Density-matrix conditions for a seven-site cluster with 12 bonds in the Hubbard model

The seven sites have one orbital each, and the 12 bonds are 1–2–3–4–5–6, 1–4, 1–7, 2–5, 2–6, 2–7, 3–6 and 4–7. The Hamiltonian is H = −t Σ hᵢⱼ + U Σ nᵢ↑nᵢ↓, where hᵢⱼ = Σσ (c†ᵢσ cⱼσ + h.c.) hops along a bond. Here t = 1 and U = 4, so energies are in units of t.

We bound E₀, the lowest energy of this finite lattice model with five electrons and any spin, by minimizing ⟨H⟩ under conditions that every two-electron density matrix obeys. The dual solutions are verified in interval arithmetic.

Bounds are rounded outwards (lower ones down, upper ones up). Gaps, gains and their percentages come from the printed numbers, and those marked ≤ are rounded up.

The one-electron levels are −3.526, −1.321, −0.123, 0, 1, 1.305 and 2.665, so five free electrons leave an open shell, with one in the orbital at −0.123. The best determinant found gives E₀ ≤ −6.828 and a Lanczos vector of spin 1/2 over 735 determinants gives E₀ ≤ −7.521, a correlation energy of 0.693.

Averaged over spin rotations and the four permutations of the sites that preserve H, the one- and two-electron density matrices have 287 distinct entries, which fix ⟨H⟩ and are tied by ⟨Σnᵢ⟩ = 5 and ⟨c†c(Σnᵢ − 5)⟩ = 0. Condition D asks for ⟨A†A⟩ ≥ 0 for every combination A of products cc, which gives blocks of 28 singlet and 21 triplet pairs. Alone, it lets all 10 electron pairs take the ground state of two electrons with the one-body terms divided by 4. That energy is at least −1.5590 for a singlet and −1.2118 for a triplet, so E₀ ≥ 10×(−1.5590) = −15.5900. This puts 4.60 electrons in one orbital.

Q does the same for c†c†, and G for c†c less a constant, with 49 charge and 49 spin operators. T1 and T2 ask for ⟨A†A + AA†⟩ ≥ 0 with A made of ccc or of c†cc, in which three-electron terms cancel; T2 has 343 spin-½ and 147 spin-3/2 operators. Symmetry splits the blocks further.

conditions | largest block | seconds | E₀ ≥ | gap/correlation energy
DQ | 17 | 0.1 | −8.618 | 158%
DG | 27 | 0.2 | −7.866 | 50%
DQG | 27 | 0.2 | −7.839 | 46%
DQG + T1 | 50 | 0.4 | −7.752 | 33%
DQG + T2 terms within a bond | 44 | 0.3 | −7.831 | 45%
DQG + T2 terms on any two sites | 71 | 0.4 | −7.822 | 43%
DQG + T1 + T2 | 155 | 2.2 | −7.637 | 17%
DQG at Sᶻ = ½, without the spin average | 53 | 1.1 | −7.673 | 22%

The optima found violate the missing conditions by these lowest eigenvalues, for A with a unit vector of coefficients over distinct products of spin orbitals.

optimum | Q (singlet, triplet) | G (charge, spin) | T1 (spin ½, 3/2) | T2 (spin ½, 3/2)
D | −1.4, −1.4 | −0.90, −6.9 | −1.4, −1.4 | −6.9, −6.9
DQ | imposed | −0.12, −0.23 | −0.083, −0.045 | −0.25, −0.25
DG | −0.032, ≥ 0 | imposed | −0.040, −0.023 | −0.053, −0.028
DQG | imposed | imposed | −0.021, −0.025 | −0.037, −0.031
DQG + T1 | imposed | imposed | imposed | −0.017, −0.022

A most violated T2 operator at the DQG optimum has 2%, 62% and 36% of its weight on one, two and three sites. Of the 0.202 that T1 and T2 gain together, T1 alone brings 43% and T2 within bonds 4%. Taking one block out of DQG lowers its unrounded bound by 0.651 for D's singlets, 0.295 for G's spin block, 0.052 for G's charge block, 0.027 for Q's singlets and 0.020 for D's triplets, and by under 0.001 for Q's triplets. Some of the uncertified optimal moments compare with the symmetry-averaged trial state's as follows.

moment | DQ | DQG | all five | trial state
⟨n₁⟩ | 0.733 | 0.717 | 0.719 | 0.663
⟨n₂⟩ | 0.683 | 0.662 | 0.669 | 0.600
⟨n₃⟩ | 0.692 | 0.734 | 0.730 | 0.874
⟨n₄⟩ | 0.728 | 0.703 | 0.704 | 0.572
⟨n₆⟩ | 0.740 | 0.734 | 0.731 | 0.754
⟨n₁↑n₁↓⟩ | 0.021 | 0.044 | 0.051 | 0.047
⟨n₂↑n₂↓⟩ | 0.012 | 0.035 | 0.048 | 0.046
⟨n₃↑n₃↓⟩ | 0.007 | 0.024 | 0.031 | 0.050
⟨n₄↑n₄↓⟩ | 0.011 | 0.028 | 0.039 | 0.033
⟨n₆↑n₆↓⟩ | 0.023 | 0.053 | 0.056 | 0.067
⟨h₁₂⟩ | 0.503 | 0.518 | 0.534 | 0.373
⟨h₁₄⟩ | 0.912 | 0.876 | 0.867 | 1.087
⟨h₁₇⟩ | 1.291 | 1.228 | 1.247 | 1.206
⟨h₂₃⟩ | 0.690 | 0.677 | 0.666 | 0.791
⟨h₂₆⟩ | 0.904 | 0.916 | 0.939 | 1.036
⟨S₁·S₂⟩ | −0.052 | −0.042 | −0.042 | −0.013
⟨S₁·S₄⟩ | −0.221 | −0.141 | −0.122 | −0.164
⟨S₁·S₇⟩ | −0.450 | −0.272 | −0.278 | −0.223
⟨S₂·S₃⟩ | −0.129 | −0.095 | −0.091 | −0.121
natural occupation 2 | 1.912 | 1.811 | 1.782 | 1.810
natural occupation 3 | 0.515 | 0.565 | 0.571 | 1.000
natural occupation 4 | 0.433 | 0.504 | 0.529 | 0.142

As the electron number N varies, the first three rungs give these lower bounds.

N | best determinant | trial spin | E₀ ≤ | DQ | DG | DQG | last gap/correlation energy
2 | −6.44246 | 0 | −6.63195 | −6.63196 | −6.63196 | −6.63196 | ≤0.01%
3 | −7.286 | 1/2 | −7.596 | −7.863 | −7.650 | −7.636 | 13%
4 | −7.311 | 0 | −8.076 | −8.677 | −8.157 | −8.141 | 8.5%
5 | −6.828 | 1/2 | −7.521 | −8.618 | −7.866 | −7.839 | 46%
6 | −5.950 | 1 | −6.750 | −8.046 | −7.197 | −7.149 | 50%
7 | −4.041 | 1/2 | −4.772 | −6.280 | −5.443 | −5.276 | 69%